A moment bootstrap for the Kondo–Heisenberg model on the square bilayer at n = 1

Spin-½ electrons move on an infinite two-dimensional lattice with sites A and B in each cell. Each site i also has a localized spin ½, labelled i′. Each cell's bonds, with the far end's cell offset in brackets, are of two types:
  α: A–A(1,0), B–B(1,0), A–A(0,1), B–B(0,1), with t = 1, J′ = 0.2
  β (between the layers): A–B, with t = 0.7, J′ = 0.1
Each site has five bonds.

  H = Σ_bonds [−t T_ij + J′ S_i′·S_j′] + Σ_sites J_K S_i·S_i′,

with T_ij = Σ_σ (c†_iσ c_jσ + h.c.), q_i = n_i − 1 and S_i the spin at i. Here J_K = 4. There is n = 1 electron per site, and e is the ground-state energy per site. Which families of operators raise the lower bound on e most?

Bounds on e are rounded outwards (lower ones down, upper ones up). Gaps and percentages come from the rounded bounds.

For any operators O_a, the matrix ⟨O_a† O_b⟩ is positive semidefinite. The expectation values (moments) of a ground state averaged over the symmetries of H, particle–hole included, obey this. So the least energy of all symmetric moments that do, and that have the given density, is a lower bound, which a sum of squares certifies. Sites are named by position, so B10 is site B of cell (1,0). The equation of motion
  [c↑(A11), H] = −[c↑(A01) + c↑(A10) + c↑(A12) + c↑(A21)] − 0.7 c↑(B11) + 2(S(A11′)·σ c(A11))↑
suggests which O to try, with σ the Pauli matrices.

Positive density matrices on single bonds, kept throughout, give e ≥ −5.4743. At that optimum the amplitudes g = ⟨c†_i↑ c_j↑⟩ around the unprimed orbital of a site have Σg² = 5 × 0.442² ≈ 0.977, above Pauli's limit ⟨n↑⟩(1 − ⟨n↑⟩) = 0.500 × 0.500 ≈ 0.250. Operators are taken from windows: those of radius 0 and 1, counted in bonds, around the sites A00 B00 A01 B01 A10 B10 A11 B11 hold 8 and 24 sites. Taking as O every c_i and c†_i in the largest window gives −4.5634. That optimum has Σg² = 4 × 0.207² + 0.186² ≈ 0.206. The orbital is empty, spin up, spin down or doubly occupied with probabilities 0.058, 0.442, 0.442 and 0.058, for which Cauchy–Schwarz allows 0.442(√0.058 + √0.058)² ≈ 0.103, so no state has these moments. Adding b_iσ = (2n_i,−σ − 1)c_iσ and S_i′ c_i gives −3.5778.

Upper bounds come from trial states. Uncorrelated sites, filled at random so as to minimize just the on-site terms, have energy −3. A Fermi sea among frozen local spins (hardly any net spin) gives e ≤ −2.2221. Separate strips holding 3/5 of the bonds, in matrix-product states of bond dimension 120, give e ≤ −3.2224. A gap is the distance from a lower bound to −3.2224, relative to the energy −3 + 3.2224 = 0.2224 gained over the uncorrelated sites.

Each round now tries every remaining family and keeps the best. One-site operators fill the window of radius 1, and the others that of radius 0, which has 12 bonds. Here a pair i, j is a bond; a triple i, j, k is any three connected sites; l is two bonds from i. Adjoints and all spin components are included, and an index may be primed. A ground state also has ⟨[H, O]⟩ = 0, which is tried for number-conserving O of low degree whose equation needs no new moments. Trials above a size limit were skipped. Each entry is the rise of the rounded lower bound, in percent of the distance 0.3554 from −3.5778 to the upper bound, and 0 stands for anything under 0.05.
family | new moments at first | round 1 | round 2 | round 3 | round 4 | round 5 | round 6
{n_i, n_i², S_i S_i′, S_i, c†_i c_j} | 187 | 11.4 | 3.2 | 1.0 | 0.6 | kept | kept
{c_i c_i, c_i c_j} | 31 | 0.5 | 0 | 0 | 0 | 0 | 0
q_i c_j | 52 | 1.4 | 1.0 | 0.2 | 0.2 | 0.6 | 0.2
S_i c_j | 184 | 13.0 | kept | kept | kept | kept | kept
c†_i c_j c_j | 51 | 1.4 | 1.2 | 0.3 | 0.2 | 0.7 | 0.2
S_i S_j | 186 | 0 | 1.3 | 0.3 | 0.1 | 5.0 | kept
S_i b_j | 184 | 10.3 | 6.2 | kept | kept | kept | kept
q_i b_j | 52 | 1.7 | 0.1 | 0.1 | 0.1 | 0.2 | 0.2
c†_i c_j c_k | 468 | 0 | 1.2 | not tried | not tried | not tried | not tried
c_i c_j c_k | 79 | 0 | 0 | 0 | 0 | 0 | 0
c†_i c_l | 37 | 0 | 0 | 0 | 0 | 0.3 | 0.1
S_i c_l | 224 | 0 | 3.5 | 2.0 | kept | kept | kept
⟨[H, O]⟩ = 0 | 0 | no equations | 0 | 0 | 0 | 0.1 | 0.1
Once {n_i, n_i², S_i S_i′, S_i, c†_i c_j} is in, the gain from S_i S_j grows from 0.1% to 5.0%. Once S_i c_j is in, the gain from S_i c_l grows from 0% to 3.5%. Most of what {n_i, n_i², S_i S_i′, S_i, c†_i c_j} offered in round 1 is also supplied by S_i c_j.

In the ladder each row adds to those above it. The last columns are some uncertified means at one optimum. Sums and limits use their unrounded values.
added | moments | largest matrix | seconds for this solve alone | lower bound | gap | S_i·S_i′ | T_ij on α | S_i′·S_j′ on α | T_ij on β | S_i′·S_j′ on β | Σg² | its Cauchy–Schwarz limit
bonds only | 48 | 10 | <0.1 | −5.4743 | 1013% | −0.258 | 1.768 | −0.637 | 1.768 | −0.637 | 0.977 | 0.241
c_i | 54 | 24 | <0.1 | −4.5634 | 603% | −0.635 | 0.829 | −0.234 | 0.746 | −0.234 | 0.206 | 0.103
{b_i, S_i′ c_i} | 92 | 72 | <0.1 | −3.5778 | 160% | −0.613 | 0.448 | −0.272 | 0.302 | −0.282 | 0.056 | 0.102
S_i c_j | 276 | 120 | 0.5 | −3.5315 | 139% | −0.612 | 0.448 | −0.212 | 0.272 | −0.184 | 0.055 | 0.107
S_i b_j | 534 | 168 | 2 | −3.5094 | 129% | −0.609 | 0.448 | −0.194 | 0.268 | −0.144 | 0.055 | 0.113
S_i c_l | 858 | 216 | 5 | −3.5023 | 126% | −0.611 | 0.445 | −0.184 | 0.258 | −0.128 | 0.054 | 0.113
{n_i, n_i², S_i S_i′, S_i, c†_i c_j} | 1025 | 216 | 6 | −3.5003 | 125% | −0.612 | 0.443 | −0.176 | 0.262 | −0.114 | 0.053 | 0.113
S_i S_j | 1394 | 216 | 9 | −3.4826 | 117% | −0.622 | 0.424 | −0.129 | 0.253 | −0.069 | 0.049 | 0.107
c†_i c_j c_j | 1517 | 240 | 11 | −3.4818 | 117% | −0.622 | 0.425 | −0.129 | 0.253 | −0.067 | 0.049 | 0.108
A spin with five neighbours has Σ_j S_i·S_j ≥ −1.75. In the row 'bonds only', the unprimed orbital of a site holds a spin with probability 0.596, which allows −1.043, yet the sum is −1.671. The later rows respect this to 0.01 on that orbital.

From the bound −3.4818 after round 6, leaving out {b_i, S_i′ c_i} costs 0.3656; c_i costs 0.3192; {n_i, n_i², S_i S_i′, S_i, c†_i c_j} costs 0.0195; S_i c_j costs 0.0185; S_i S_j costs 0.0159; S_i b_j costs 0.0130; S_i c_l costs 0.0043; c†_i c_j c_j costs 0.0008.

The gap 0.2594 of the best bound splits among the terms of H by the difference of their uncertified means:
term | coefficient per site | mean in the bound | in the best trial state | part of the gap
S_i·S_i′ | 4 | −0.6221 | −0.6912 | −0.276
T_ij on α bonds | −2 | 0.4251 | 0.1814 | 0.487
S_i′·S_j′ on α bonds | 0.4 | −0.1288 | −0.0313 | 0.039
T_ij on β bonds | −0.35 | 0.2526 | 0.2312 | 0.007
S_i′·S_j′ on β bonds | 0.05 | −0.0665 | −0.0289 | 0.002

Result: −3.4818 ≤ e ≤ −3.2224, a gap of 117%.